Is Seidl's plan optimal for four electrons with a softened Coulomb repulsion?

On a continuous line, the unit cells from x = 0 to 7 have constant densities ρ = A 0.2, B 0.3, C 0.4, D 0.9, E 0.9, F 0.9, G 0.4. Pairs at distance d repel with w = 1/√(d² + 1). V is the least mean repulsion of any plan, a joint distribution of the 4 positions with density ρ.

Bounds on V are rounded outwards (lower ones down, upper ones up), and percentages come from the printed numbers. Numbers after “at least” are rounded down, and those after “within” up, as is the constant κ.

With ∫xρ = 16.3 and ∫x²ρ ≈ 76.933, the mean d² of a pair is at most about (2/3)(76.933 − 265.69/4) = 7.007, which would need a fixed centre of mass. As w is falling and convex in d², V ≥ 2.120.

The running totals of ρ are 0.2, 0.5, 0.9, 1.8, 2.7, 3.6, 4. Seidl's plan puts particles where they reach t, t + 1, t + 2 and t + 3, for t uniform in (0, 1), moving linearly through
t | positions | repulsion, at the unrounded positions
0 | 0, 3.11, 4.22, 5.33 | 2.469
0.2 | 1, 3.33, 4.44, 5.56 | 2.635
0.5 | 2, 3.67, 4.78, 5.89 | 2.851
0.6 | 2.25, 3.78, 4.89, 6 | 2.908
0.7 | 2.5, 3.89, 5, 6.25 | 2.897
0.8 | 2.75, 4, 5.11, 6.5 | 2.897
0.9 | 3, 4.11, 5.22, 6.75 | 2.908
1 | 3.11, 4.22, 5.33, 7 | 2.851
Integrating over t gives V ≤ 2.77571. The plan would be optimal if w were convex in d, but w is concave below d ≈ 0.707. The tangent at d = 1.28 stays under w down to 0, and using it on that stretch makes w convex and gives V ≥ 2.77057. The two differ because neighbours come within 1.12.

A plan on cell centres becomes a continuous one, with the same distances, when all particles slide together across their cells. This one gives V ≤ 2.898:
probability | cells | d | repulsion, rounded
0.2 | ADEF | 3, 4, 5, 1, 2, 1 | 0.31623 + 0.24254 + 0.19612 + 0.70711 + 0.44721 + 0.70711 = 2.61632
0.3 | BDEF | 2, 3, 4, 1, 2, 1 | 0.44721 + 0.31623 + 0.24254 + 0.70711 + 0.44721 + 0.70711 = 2.86741
0.1 | CDEF | 1, 2, 3, 1, 2, 1 | 0.70711 + 0.44721 + 0.31623 + 0.70711 + 0.44721 + 0.70711 = 3.33198
0.1 | CDEG | 1, 2, 4, 1, 3, 2 | 0.70711 + 0.44721 + 0.24254 + 0.70711 + 0.31623 + 0.44721 = 2.86741
0.1 | CDFG | 1, 3, 4, 2, 3, 1 | 0.70711 + 0.31623 + 0.24254 + 0.44721 + 0.31623 + 0.70711 = 2.73643
0.1 | CEFG | 2, 3, 4, 1, 2, 1 | 0.44721 + 0.31623 + 0.24254 + 0.70711 + 0.44721 + 0.70711 = 2.86741
0.1 | DEFG | 1, 2, 3, 1, 2, 1 | 0.70711 + 0.44721 + 0.31623 + 0.70711 + 0.44721 + 0.70711 = 3.33198

For a lower bound, take any plan and round each coordinate up or down at random, independently and without bias, to a mesh of spacing h. That adds a variance of h²/6 on average, so if w″ ≤ κ the repulsion rises by at most κh²/6 for each pair, or κh² in all. Here w″ peaks at d² = 1.5, and κ = 0.203 suffices. Whatever the plan, each cell's weight goes equally to its ends, giving node occupations m. So for any potential u on the nodes, the rounded plan costs at least the mesh bound, Σmu + min(repulsion − Σu), minimized over all their configurations. For h = 1, with an optimal u rounded:
x = 0, 1, 2, 3, 4, 5, 6, 7: m = 0.1, 0.25, 0.35, 0.65, 0.9, 0.9, 0.65, 0.2; u = 0, 0.251, 0.631, 1.096, 1.227, 1.153, 0.716, 0.251
Rounded down, Σmu is 3.6536 and the minimum is −0.8601, with particles at 3, 4, 5 and 6.

Finer meshes, with upper bounds from sliding plans across cells of side h (the best of which stands for V in gap/V), give
h | nodes | mesh bound | κh², rounded up | V ≥ | V ≤ | gap/V | time
1 | 8 | 2.793 | 0.203 | 2.590 | 2.898 | 11% | <0.01 s
1/2 | 15 | 2.781 | 0.051 | 2.730 | 2.812 | 3.0% | 0.01 s
1/4 | 29 | 2.7777 | 0.0127 | 2.7650 | 2.7845 | 0.70% | 0.05 s
1/8 | 57 | 2.7759 | 0.0032 | 2.7727 | 2.7776 | 0.18% | 0.3 s
1/16 | 113 | 2.77577 | 0.00080 | 2.77497 | 2.77626 | 0.046% | 3 s

The best of these bounds are 2.77497 ≤ V ≤ 2.77571, so Seidl's plan is within 0.027%, but not proved optimal. Changing the range in w = 1/√(d² + s), and taking the better of the mesh h = 1/8 and the bounds from Seidl's plan:
s | V ≥ | V ≤ | Seidl's plan | which is
0.25 | 3.1739 | 3.1740 | 3.1740 | optimal, as the tangent at d = 0.64 leaves w unchanged at all its distances
2.25 | 2.3866 | 2.3880 | 2.3880 | within 0.059%, but not proved optimal
9 | 1.5959 | 1.5965 | 1.6051 | too high by at least 0.53%